Order of two Bloch levels at k = (1/2, 1/2, 0) in a body-centred tetragonal lattice with space group I4₁/amd

A particle in the infinite continuum has H = −∇² + V, with

V = −0.3 C₁ + 0.4 C₂
C₁ = cos x cos z − sin y sin z
C₂ = cos x sin y sin 2z

The coordinates are the phases bᵢ·r of the conventional cell's reciprocal basis, so ∇² = ∂x² + ∂y² + 0.25∂z², with energies in units of ħ²b₁²/2m. Reciprocal vectors G = (h, j, l) have integer entries with h + j + l even, and |G|² = h² + j² + 0.25l².

At Bloch vector k = (1/2, 1/2, 0), sector A is even under (x, y, z) → (y + π/2, x + 3π/2, −z + π/2), and odd under (−x, −y + π, z). Sector B is odd under (−x, −y + π, z) and (y + π/2, x + 3π/2, −z + π/2). Bound their lowest levels, E_A and E_B, and Δ = E_B − E_A.

Bounds are rounded outwards (lower ones down, upper ones up), and each term in a sum's upper bound is rounded up. Percentages, and bounds on Δ for this V, come from the printed numbers.

Term by term V ≥ −(0.3×2 + 0.4×1) = −1, and subdividing the cell proves V ≥ v = −0.825.

Sector A has symmetrized waves of kinetic energy 0.75, 1.5, 2.5, …, of which nine are needed.

function | kinetic energy t | mean square
f₁ = cos(x/2 − y/2 + z) + sin(x/2 − y/2 − z) | 0.75 | 1
f₂ = cos(x/2 + y/2) cos 2z − sin(x/2 + y/2) cos 2z | 1.5 | 1/2
f₃ = cos(3x/2 − y/2) + sin(3x/2 − y/2) + cos(x/2 − 3y/2) − sin(x/2 − 3y/2) | 2.5 | 2
f₄ = sin(3x/2 + y/2 + z) − cos(3x/2 + y/2 − z) + cos(x/2 + 3y/2 + z) + sin(x/2 + 3y/2 − z) | 2.75 | 2
f₅ = sin(x/2 − y/2 + 3z) + cos(x/2 − y/2 − 3z) | 2.75 | 1
f₆ = cos(3x/2 − y/2 + 2z) + sin(3x/2 − y/2 − 2z) − cos(x/2 − 3y/2 + 2z) + sin(x/2 − 3y/2 − 2z) | 3.5 | 2
f₇ = cos(3x/2 + y/2 + 3z) − sin(3x/2 + y/2 − 3z) − sin(x/2 + 3y/2 + 3z) − cos(x/2 + 3y/2 − 3z) | 4.75 | 2
f₈ = sin(3x/2 − 3y/2 + z) − cos(3x/2 − 3y/2 − z) | 4.75 | 1
f₉ = cos(3x/2 − 3y/2 + 3z) − sin(3x/2 − 3y/2 − 3z) | 6.75 | 1

C₁f₁ = (1/2) f₂ + (1/4) f₃ + (1/4) f₆
C₂f₁ = (1/8) f₁ − (1/8) f₄ − (1/8) f₅ − (1/8) f₇ + (1/8) f₈ + (1/8) f₉
Vf₁ = 0.05 f₁ − 0.15 f₂ − 0.075 f₃ − 0.05 f₄ − 0.05 f₅ − 0.075 f₆ − 0.05 f₇ + 0.05 f₈ + 0.05 f₉

So f₁ has energy θ = 0.75 + 0.05 = 0.8, and squared couplings (after normalization) w₂ = 0.15²/2 = 0.01125, w₃ = 0.075²×2 = 0.01125, w₄ = 0.05²×2 = 0.005, w₅ = 0.05² = 0.0025, w₆ = 0.075²×2 = 0.01125, w₇ = 0.05²×2 = 0.005, w₈ = 0.05² = 0.0025 and w₉ = 0.05² = 0.0025. W = V − v is nonnegative with mean 0.875 in f₁, so Cauchy–Schwarz gives W ≥ |Wf₁⟩⟨Wf₁|/⟨f₁, Wf₁⟩ (Aronszajn). This rank-one term lifts the lowest level of −∇² + v from −0.075 to at least E, for any E between that and the next level, 0.675, at which Σ w/(t + v − E) ≤ 0.875²/(E + 0.075) − 0.875. At E = 0.61 the left side is 0.01125/0.065 + 0.01125/1.065 + 0.0075/1.315 + 0.01125/2.065 + 0.0075/3.315 + 0.0025/5.315 ≤ 0.174 + 0.011 + 0.006 + 0.006 + 0.003 + 0.001 = 0.201 and the right is at least 0.242, so E_A ≥ 0.61. V averages 0 in f₂, so f₁ + u f₂ has energy (0.8 − 0.15 u + 0.75 u²)/(1 + 0.5 u²), and u = 0.21 gives E_A ≤ 0.79.

Sector B starts at t = 0.5, 0.75, 1.5, …, of which eight are needed.

function | t | mean square
g₁ = cos(x/2 + y/2) − sin(x/2 + y/2) | 0.5 | 1
g₂ = sin(x/2 − y/2 + z) + cos(x/2 − y/2 − z) | 0.75 | 1
g₃ = cos(x/2 + y/2) sin 2z − sin(x/2 + y/2) sin 2z | 1.5 | 1/2
g₄ = cos(3x/2 + y/2 + z) − sin(3x/2 + y/2 − z) − sin(x/2 + 3y/2 + z) − cos(x/2 + 3y/2 − z) | 2.75 | 2
g₅ = sin(3x/2 + y/2 + z) − cos(3x/2 + y/2 − z) − cos(x/2 + 3y/2 + z) − sin(x/2 + 3y/2 − z) | 2.75 | 2
g₆ = cos(3x/2 − y/2 + 2z) + sin(3x/2 − y/2 − 2z) + cos(x/2 − 3y/2 + 2z) − sin(x/2 − 3y/2 − 2z) | 3.5 | 2
g₇ = sin(3x/2 − y/2 + 2z) + cos(3x/2 − y/2 − 2z) − sin(x/2 − 3y/2 + 2z) + cos(x/2 − 3y/2 − 2z) | 3.5 | 2
g₈ = cos(3x/2 + 3y/2) sin 2z + sin(3x/2 + 3y/2) sin 2z | 5.5 | 1/2

C₁g₁ = (1/2) g₂ + (1/4) g₄ − (1/4) g₅
C₂g₁ = −(1/4) g₃ + (1/8) g₆ − (1/8) g₇ + (1/4) g₈
Vg₁ = −0.15 g₂ − 0.1 g₃ − 0.075 g₄ + 0.075 g₅ + 0.05 g₆ − 0.05 g₇ + 0.1 g₈

Here θ = 0.5, and w₂ = 0.15² = 0.0225, w₃ = 0.1²/2 = 0.005, w₄ = 0.075²×2 = 0.01125, w₅ = 0.075²×2 = 0.01125, w₆ = 0.05²×2 = 0.005, w₇ = 0.05²×2 = 0.005 and w₈ = 0.1²/2 = 0.005. Now W has mean 0.825, and E = −0.09 lies between −0.325 and −0.075. The sum is 0.0225/0.015 + 0.005/0.765 + 0.0225/2.015 + 0.01/2.765 + 0.005/4.765 ≤ 1.500 + 0.007 + 0.012 + 0.004 + 0.002 = 1.525, against 0.825²/0.235 − 0.825 ≥ 2.071, so E_B ≥ −0.09. V averages −0.05 in g₂, so g₁ + u g₂ has energy (0.5 − 0.3 u + 0.7 u²)/(1 + u²), and u = 0.54 gives E_B ≤ 0.42.

So far −0.88 ≤ Δ ≤ −0.19, which already puts B lower. Now let P project on a sector's n functions of least kinetic energy, listed above or not. Ritz's upper bound ignores the rest. Schur's lower bound keeps the couplings to them, but lowers V to −0.825 among them. Aronszajn's lowers W = V + 0.825 ≥ 0 to WP(PWP)⁻¹PW, and also bounds the second level, which Temple's inequality needs.

sector | n | Ritz (upper) | Schur | Aronszajn | Temple | (upper − best lower)/splitting | time
A | 1 | 0.80 | 0.60 | 0.61 | −0.47 | 50% | 4 ms
A | 3 | 0.778 | 0.760 | 0.761 | 0.730 | 4.5% | 4 ms
A | 8 | 0.7696 | 0.7657 | 0.7658 | 0.7510 | 1.0% | 5 ms
A | 20 | 0.766498 | 0.766460 | 0.766461 | 0.766136 | 0.0097% | 6 ms
A | 49 | 0.76646468 | 0.76646448 | 0.76646448 | 0.76646110 | 5.3×10⁻⁵% | 12 ms
B | 1 | 0.50 | −0.12 | −0.09 | no bound | 155% | 4 ms
B | 3 | 0.409 | 0.379 | 0.380 | 0.253 | 7.6% | 4 ms
B | 7 | 0.3946 | 0.3843 | 0.3847 | 0.3208 | 2.6% | 5 ms
B | 18 | 0.38682 | 0.38661 | 0.38661 | 0.38369 | 0.055% | 8 ms
B | 40 | 0.3866342 | 0.3866330 | 0.3866330 | 0.3866018 | 0.00032% | 11 ms

Hence −0.37983168 ≤ Δ ≤ −0.37983028, and B is lower. Among all the levels at this k (uncertified), E_A is shared by bands 5 and 6 and E_B is shared by bands 1 and 2.

First-order perturbation theory gives Δ = −0.3. Second order gives 0.8 − 0.01125/0.75 − 0.01125/1.75 − 0.0075/2 − 0.01125/2.75 − 0.0075/4 − 0.0025/6 ≈ 0.76844 for A, which is provably too high, by about 0.52% of |Δ|. For B it gives 0.5 − 0.0225/0.25 − 0.005/1 − 0.0225/2.25 − 0.01/3 − 0.005/5 ≈ 0.39067, which is provably too high, by about 1.1% of |Δ|.

By Hellmann–Feynman, ⟨C⟩ is a level's slope in that term's amplitude. Every term has mean 0 in g₁. The means in the converged states are uncertified, and the last column is proved.

term | mean in f₁ | in state A | in state B | Δ without the term
C₁ | 0 | 0.18 | 0.55 | [−0.304, −0.303]
C₂ | 1/8 | 0.09 | −0.11 | [−0.307, −0.306]